Spin-3/2 Ising model on the honeycomb lattice, with J₁, J₂, J₃, h and D

The infinite honeycomb lattice consists of the integer points (x, y) with x − y not divisible by 3, with metric R² = x² + xy + y². Each site has a doubled spin S = ±1 or ±3, and H = Σ J SᵢSⱼ + Σ D Sᵢ² − Σ h Sᵢ, counting each pair once, with couplings labelled by symmetry class.

class | R² | example | pairs per site
1 | 1 | (1,0) to (0,1) | 3/2
2 | 3 | (2,0) to (0,1) | 3
3 | 4 | (−1,0) to (1,0) | 3/2

Bound the ground-state energy per site, E₀, for (J₁, J₂, J₃, h, D) = (8, 3, −3, 30, 12), (−6, 4, −1, 10, −1), (20, 11, 8, 175, 5), (12, 3, 1, 126, 12), (20, 8, 8, 249, −3), (10, 2, 1, 54, 8) and (6, 2, 1, 92, 8).

With spatial averages M = ⟨S⟩, Q = ⟨S²⟩ and C = ⟨SᵢSⱼ⟩, the energy per site is E = (3/2)J₁C₁ + 3J₂C₂ + (3/2)J₃C₃ − hM + DQ. An inequality that holds in every state of a small cluster can be averaged over all the cluster's symmetry images. That makes it a linear constraint on these moments in any configuration, periodic or not. Below, a, b, c, … are the values on a cluster's sites, in order, and brackets give the classes of their pairs. Each step adds a constraint that the last optimum violates, and minimizes E again. The steps were picked from a wider search, with the final certificate known.

For (8, 3, −3, 30, 12), E = −30M + 12Q + 12C₁ + 9C₂ − (9/2)C₃. Term by term, E ≥ −615/2 at the moments (M, Q, C₁, C₂, C₃) = (3, 1, −9, −9, 9).
On the site a (1,0), ⟨(a−2)²⟩ = 4 − 4M + Q ≥ 1, as the sum is odd, so L₁ = 3 − 4M + Q ≥ 0. It was −8 at the last optimum; now linear programming gives E ≥ −495/2 at (1, 1, −9, −9, 9).
On (1,0), (0,1) [in class 1], (a+b−1)² ≥ 1 gives L₂ = −2M + Q + C₁ ≥ 0. It was −10; now E ≥ −279/2 at (3, 9, −3, −9, 9).
On (2,0), (0,1) [in class 2], (a+b−1)² ≥ 1 gives L₃ = −2M + Q + C₂ ≥ 0. It was −6; now E ≥ −243/2 at (0, 9, −9, −9, 9).
On the centred triangle a (1,−1), b (1,0), c (2,0), d (0,1) [ab, bc, bd in class 1; ac, ad, cd in 2], ⟨(a+b+c+d−1)²⟩ = 1 − 8M + 4Q + 6C₁ + 6C₂ ≥ 1, so L₄ = −4M + 2Q + 3C₁ + 3C₂ ≥ 0. It was −36; now E ≥ −99/2 at (3, 9, −3, 1, 9).
On the sites of L₃, −3a − 3b + ab ≥ −9 in all 4² states, so L₅ = 9 − 6M + C₂ ≥ 0. It was −8, but (3/2, 3, 0, 0, 9) still reaches −99/2.
On (−1,0), (1,0) [in class 3], (a−b+1)² ≥ 1 gives L₆ = Q − C₃ ≥ 0. It was −6; now E ≥ −351/10 at (9/5, 9, −27/5, 9/5, 9).
On (−1,0), (1,0), (0,1) [bc in 1; ac in 2; ab in 3], (2b+c−2a)² ≥ 1 gives L₇ = −1 + 9Q + 4C₁ − 4C₂ − 8C₃ ≥ 0. It was −104/5; now E ≥ −897/38 at (29/19, 67/19, −9/19, 3/19, 67/19).
On the sites of L₄, ⟨(a+b+c+d−3)²⟩ = 9 − 24M + 4Q + 6C₁ + 6C₂ ≥ 1, so L₈ = 4 − 12M + 2Q + 3C₁ + 3C₂ ≥ 0. It was −156/19; now E ≥ −15/2 at (1/2, 1, 0, 0, 1).
The certificate is E + 15/2 = (3/2)L₄ + (3/2)L₆ + (3/8)L₇ + 2L₈ + (1/8)(−1 + Q), in which no term is negative. From above, a search of periodic cells suggests S = −1 at (0,1), (2,1); otherwise S = +1, with periods (2,2), (−2,4) (8-site 2×2 cell). Per cell SᵢSⱼ sums to 0 over 12, 0 over 24 and 12 over 12 pairs, which matches the optimum, so E₀ = −15/2.
Relative to the ordering energy (a uniformly random configuration’s energy minus this one’s), 60 + 15/2 = 135/2, the gap went 444%, 356%, 196%, 169%, 62%, 62%, 41%, 24%, 0, and dropping one constraint reopens it to 62% (L₄), 7.0% (L₆), 18% (L₇) or 24% (L₈). For general couplings the multipliers are (3J₁ + 6J₂ − h)/8 on L₄, (6J₂ − 3J₁ − 3J₃)/2 on L₆, (3J₁ − 6J₂)/16 on L₇, (h − J₁ − 2J₂)/8 on L₈ and (24J₃ + 16D − 11J₁ − 10J₂)/16 on (−1 + Q). Varying h alone, the proof holds for 14 ≤ h ≤ 42. Above 42 the structure is beaten by S = +1 everywhere, with moments (1, 1, 1, 1, 1).

For (−6, 4, −1, 10, −1), E = −10M − Q − 9C₁ + 12C₂ − (3/2)C₃. With L₁ to L₈, E ≥ −423/2 at (0, 9, 9, −9, 9).
On (1,0), (2,0), (0,1) [ab, ac in 1; bc in 2], −ab − ac + bc ≥ −9 in all 4³ states, so L₉ = 9 − 2C₁ + C₂ ≥ 0. It was −18; now E ≥ −5373/46 at (9/23, 9, 27/23, −153/23, 9).
On (2,0), (0,1), (1,2) [all pairs in class 2], ab + ac + bc ≥ −9 in all 4³ states, so L₁₀ = 3 + C₂ ≥ 0. It was −84/23; now E ≥ −191/2 at (1, 9, 3, −3, 9).
On the centred triangle a (1,−1), b (1,0), c (2,0), d (0,1), add these lines, whose means follow the arrows:
  3b − 3(a + c + d) → −6M
  −(ab + bc + bd) → −3C₁
  ac + ad + cd → 3C₂
Over 4⁴ states the least sum is −18, so L₁₁ = 6 − 2M − C₁ + C₂ ≥ 0. It was −2; now E ≥ −171/2 at (0, 9, 3, −3, 9).
On the regular hexagon a (1,0), b (2,0), c (0,1), d (2,1), e (0,2), f (1,2) [ab, ac, bd, ce, df, ef in 1; ad, ae, bc, bf, cf, de in 2; af, be, cd in 3], ⟨(a−b−c+d+e−f+1)²⟩ = 1 + 6Q − 12C₁ + 12C₂ − 6C₃ ≥ 1, so L₁₂ = Q − 2C₁ + 2C₂ − C₃ ≥ 0. It was −12; now E ≥ −135/2 at (0, 9, 3, −3, −3).
The certificate is E + 135/2 = (1/2)L₉ + (7/2)L₁₀ + 5L₁₁ + (3/2)L₁₂ + (5/2)(9 − Q). Take S = −3 where y ≡ 0, 1 mod 4; otherwise S = +3 (8-site cell). Per cell SᵢSⱼ sums to 36 over 12, −72 over 24 and −36 over 12 pairs, which matches the optimum, so E₀ = −135/2.
Relative to the ordering energy, −5 + 135/2 = 125/2, the gap went 230%, 79%, 45%, 29%, 0, and dropping one constraint reopens it to 4.8% (L₉), 29% (L₁₀), 16% (L₁₁) or 29% (L₁₂). The simpler choice of S = −3 where x ≡ 0 mod 3; otherwise S = +3 (6-site √3×√3 cell) has moments (1, 9, 1, −3, 1), so the certificate's nonzero term is L₉ = 4, and it lies (1/2)·4 = 2 above the lower bound.

For (20, 11, 8, 175, 5), E = −175M + 5Q + 30C₁ + 33C₂ + 12C₃. With L₁ to L₁₂, E ≥ −1226/3 at (8/3, 9, −11/3, 7, −9).
On the sites of L₁₁, add:
  −3(a + b + c + d) → −12M
  ab + bc + bd → 3C₁
  ac + ad + cd → 3C₂
Over 4⁴ states the least sum is −18, so L₁₃ = 6 − 4M + C₁ + C₂ ≥ 0. It was −4/3; now E ≥ −381 at (3, 9, −3, 9, −9).
On a (1,0), b (2,0), c (0,1), d (2,1), e (0,2), add:
  −6(a + b + c + d + e) → −30M
  ab + ac + bd + ce → 4C₁
  ad + ae + bc + de → 4C₂
  be + cd → 2C₃
Over 4⁵ states the least sum is −36, so L₁₄ = 18 − 15M + 2C₁ + 2C₂ + C₃ ≥ 0. It was −24; now E ≥ −8109/37 at (−9/37, 9, −123/37, −3, −9).
On the sites of L₁₂, ⟨(a+b+c+d+e+f−5)²⟩ = 25 − 60M + 6Q + 12C₁ + 12C₂ + 6C₃ ≥ 1, so L₁₅ = 4 − 10M + Q + 2C₁ + 2C₂ + C₃ ≥ 0. It was −230/37; now E ≥ −187 at (1, 9, 1, −3, 1).
The certificate is E + 187 = 3L₁₀ + 6L₁₃ + (31/5)L₁₄ + (29/5)L₁₅ + (4/5)(9 − Q). Take S = −3 where x ≡ 0 mod 3; otherwise S = +3 (6-site √3×√3 cell). Per cell SᵢSⱼ sums to 9 over 9, −54 over 18 and 9 over 9 pairs, which matches the optimum, so E₀ = −187.
Relative to the ordering energy, 25 + 187 = 212, the gap went 105%, 92%, 15%, 0, and dropping one constraint reopens it to 3.8% (L₁₃), 11% (L₁₄) or 15% (L₁₅). Dropping just L₁₀ costs nothing. As C₁ = 1 − L₁₀ + L₁₃ − (4/5)L₁₄ + (4/5)L₁₅ + (4/5)(9 − Q), any configuration within ε of E₀ has 1 − (1/3)ε ≤ C₁ ≤ 1 + ε.

For (12, 3, 1, 126, 12), E = −126M + 12Q + 18C₁ + 9C₂ + (3/2)C₃. With L₁ to L₁₅, E ≥ −9909/62 at (71/31, 191/31, −49/31, 9, 47/31).
On the sites of L₂, (a+b−3)² ≥ 1 gives L₁₆ = 4 − 6M + Q + C₁ ≥ 0. It was −160/31; now E ≥ −123 at (2, 9, −1, 3, 8).
On the sites of L₄, ⟨(a+2b+c+d−8)²⟩ = 64 − 80M + 7Q + 12C₁ + 6C₂ ≥ 1, so L₁₇ = 63 − 80M + 7Q + 12C₁ + 6C₂ ≥ 0. It was −28; now E ≥ −1859/18 at (17/9, 41/9, 25/9, 103/27, −77/27).
On the sites of L₆, (a+b−3)² ≥ 1 gives L₁₈ = 4 − 6M + Q + C₃ ≥ 0. It was −152/27; now E ≥ −16041/166 at (107/83, 187/83, 123/83, 91/83, 123/83).
On the sites of L₃, (a+b−3)² ≥ 1 gives L₁₉ = 4 − 6M + Q + C₂ ≥ 0. It was −32/83; now E ≥ −1739/18 at (35/27, 67/27, 35/27, 35/27, 35/27).
On the sites of L₁₀, (a+b+c−4)² ≥ 1 gives L₂₀ = 5 − 8M + Q + 2C₂ ≥ 0. It was −8/27; now E ≥ −483/5 at (13/10, 13/5, 6/5, 7/5, 6/5).
On the sites of L₁₂, ⟨(a+b+c+d+e+f−9)²⟩ = 81 − 108M + 6Q + 12C₁ + 12C₂ + 6C₃ ≥ 1, so L₂₁ = 40 − 54M + 3Q + 6C₁ + 6C₂ + 3C₃ ≥ 0. It was −16/5; now E ≥ −95 at (3/2, 3, 2, 2, 8/3).
The certificate is E + 95 = (15/4)L₁₆ + (15/16)L₁₇ + (3/16)L₂₀ + (1/2)L₂₁. Take S = +3 where 4x − y ≡ 1, 11 mod 12; otherwise S = +1 (8-site cell). Per cell SᵢSⱼ sums to 24 over 12, 48 over 24 and 32 over 12 pairs, which matches the optimum, so E₀ = −95.
Relative to the ordering energy, 60 + 95 = 155, the gap went 42%, 18%, 5.3%, 1.1%, 1.0%, 1.0%, 0, and dropping one constraint reopens it to 1.3% (L₁₆), 13% (L₁₇), 0.051% (L₂₀) or 1.0% (L₂₁). For general couplings the multipliers are (h − 6J₁ − 9J₂ − 3J₃ − 2D)/2 on L₁, (15J₁ + 18J₂ + 15J₃ − 3h + 12D)/4 on L₁₆, (h − 3J₁ − 6J₂ − 9J₃ − 4D)/16 on L₁₇, (9J₁ + 42J₂ + 3J₃ − 3h + 12D)/16 on L₂₀ and J₃/2 on L₂₁. Varying J₂ alone, the proof holds for 41/14 ≤ J₂ ≤ 3.

For (20, 8, 8, 249, −3), E = −249M − 3Q + 30C₁ + 24C₂ + 12C₃. With L₁ to L₂₁, E ≥ −1106/3 at (13/9, 9, −13/3, 187/27, −41/27).
On the sites of L₂, −3a − 3b + ab ≥ −9 in all 4² states, so L₂₂ = 9 − 6M + C₁ ≥ 0. It was −4; now E ≥ −1034/3 at (13/9, 9, −1/3, 1/9, 37/9).
On the regular hexagon a (1,0), b (2,0), c (0,1), d (2,1), e (0,2), f (1,2), add:
  −9(a + b + c + d + e + f) → −54M
  ab + ac + bd + ce + df + ef → 6C₁
  ad + ae + bc + bf + cf + de → 6C₂
  af + be + cd → 3C₃
Over 4⁶ states the least sum is −63, so L₂₃ = 21 − 18M + 2C₁ + 2C₂ + C₃ ≥ 0. It was −4/3; now E ≥ −330 at (1, 9, −3, 1, 1).
The certificate is E + 330 = (3/8)L₁₅ + 6L₂₂ + (93/8)L₂₃ + (27/8)(9 − Q). Take S = −3 at (2,0), (0,1); otherwise S = +3, with periods (3,0), (0,3) (6-site √3×√3 cell). Per cell SᵢSⱼ sums to −27 over 9, 54 over 18 and −27 over 9 pairs, and the moments are (1, 9, −3, 3, −3), so E₀ = −330.
Relative to the ordering energy, −15 + 330 = 315, the gap went 12%, 4.7%, 0, and dropping one constraint reopens it to 7.6% (L₂₂) or 4.7% (L₂₃). Dropping just L₁₅ costs nothing. The simpler choice of S = +3 where x − y ≡ 1 mod 3; otherwise S = −1 (2-site cell) has moments (1, 5, −3, 5, −3), so the certificate's nonzero terms are L₂₃ = 4 and 9 − Q = 4, and it lies (93/8)·4 + (27/8)·4 = 60 above the lower bound.

For (10, 2, 1, 54, 8), E = −54M + 8Q + 15C₁ + 6C₂ + (3/2)C₃. With L₁ to L₂₃, E ≥ −93/2 at (0, 9, −9, 3, −1).
On the sites of L₁₂, ⟨(a+b+c+d+e+f−3)²⟩ = 9 − 36M + 6Q + 12C₁ + 12C₂ + 6C₃ ≥ 1, so L₂₄ = 4 − 18M + 3Q + 6C₁ + 6C₂ + 3C₃ ≥ 0. It was −8; now E ≥ −45 at (1/2, 7, −6, 2, 8/3).
On a cluster of 4 sites, optimized weights (not listed), checked on all 4⁴ states, give L₂₅ = 15 − 28M + 5Q + 9C₁ + 3C₂ ≥ 0. It was −12; now E ≥ −203/6 at (2/3, 19/3, −5, 17/3, −5).
The certificate is E + 203/6 = (3/2)L₂ + (5/4)L₁₅ + (3/2)L₂₂ + (1/12)L₂₄ + L₂₅. Take S = −3 at (0,1); S = −1 at (2,0), (1,2); otherwise S = +3, with periods (3,0), (0,3) (6-site √3×√3 cell). Per cell SᵢSⱼ sums to −45 over 9, 102 over 18 and −45 over 9 pairs, which matches the optimum, so E₀ = −203/6.
Relative to the ordering energy, 40 + 203/6 = 443/6, the gap went 17%, 15%, 0, and dropping one constraint reopens it to 0.81% (L₂), 1.4% (L₁₅), 5.0% (L₂₂), 0.90% (L₂₄) or 15% (L₂₅). As C₃ = −5 + (7/3)L₂ − (1/2)L₁₅ + (5/3)L₂₂ + (1/2)L₂₄ − (2/3)L₂₅, any configuration within ε of E₀ has −5 − (2/3)ε ≤ C₃ ≤ −5 + 6ε.

For (6, 2, 1, 92, 8), E = −92M + 8Q + 9C₁ + 6C₂ + (3/2)C₃. With L₁ to L₂₅, E ≥ −1237/14 at (15/7, 39/7, 27/7, 27/7, 89/21).
On the sites of L₉, (a+b+c−6)² ≥ 1 gives L₂₆ = 35 − 36M + 3Q + 4C₁ + 2C₂ ≥ 0. It was −16/7; now E ≥ −509/6 at (19/9, 49/9, 13/3, 11/3, 29/9).
On the sites of L₁₂, ⟨(a+b+c+d+e+f−11)²⟩ = 121 − 132M + 6Q + 12C₁ + 12C₂ + 6C₃ ≥ 1, so L₂₇ = 20 − 22M + Q + 2C₁ + 2C₂ + C₃ ≥ 0. It was −16/9; now E ≥ −831/10 at (9/5, 21/5, 13/5, 17/5, 17/5).
On (0,1), (3,1), (0,4) [all pairs in a further class 5, with R² = 9], (a+b+c−6)² ≥ 1 gives 35 − 36M + 3Q + 6C₅ ≥ 0. On a (1,−1), b (−1,0), c (1,0), d (2,0), e (0,1) [ac, cd, ce in 1; ab, ad, ae, be, de in 2; bc in 3; bd in 5], ⟨(a−b+2c+d+e−7)²⟩ = 49 − 56M + 8Q + 12C₁ + 2C₂ − 4C₃ − 2C₅ ≥ 1, so 24 − 28M + 4Q + 6C₁ + C₂ − 2C₃ − C₅ ≥ 0. Adding these two with weights 1 and 6 cancels C₅ and leaves L₂₈ = 179 − 204M + 27Q + 36C₁ + 6C₂ − 12C₃ ≥ 0. It was −8/5; now E ≥ −83 at (11/6, 13/3, 8/3, 11/3, 10/3).
The certificate is E + 83 = (19/8)L₁ + (9/16)L₂₆ + (9/4)L₂₇ + (1/16)L₂₈. Take S = +3 at (0,−2), (2,−2), (0,−1), (−2,0), (2,0), (5,0), (7,0), (0,1), (3,1), (−2,2), (0,2), (1,3), (0,5), (0,7); otherwise S = +1, with periods (4,4), (−4,8) (32-site 4×4 cell). Per cell SᵢSⱼ sums to 140 over 48, 352 over 96 and 172 over 48 pairs, and the moments are (15/8, 9/2, 35/12, 11/3, 43/12), so −83 ≤ E₀ ≤ −663/8. The gap, (1/16)·2 = 1/8, comes from L₂₈ = 2. The search did not close it.
Relative to the ordering energy, 40 + 663/8 = 983/8, the gap went 4.5%, 1.6%, 0.18%, 0.10%, and dropping one constraint widens it to 1.2% (L₁), 0.68% (L₂₆), 1.6% (L₂₇) or 0.18% (L₂₈). The simpler choice of S = +3 where 4x − y ≡ 1, 2, 8, 10, 17 mod 18; otherwise S = +1 (12-site cell) has moments (11/6, 13/3, 26/9, 10/3, 32/9), so the certificate's nonzero terms are L₂₆ = 2/9 and L₂₈ = 10/3, and it lies (9/16)·(2/9) + (1/16)·(10/3) = 1/3 above the lower bound.

The searches whose results were kept took 0.8 s.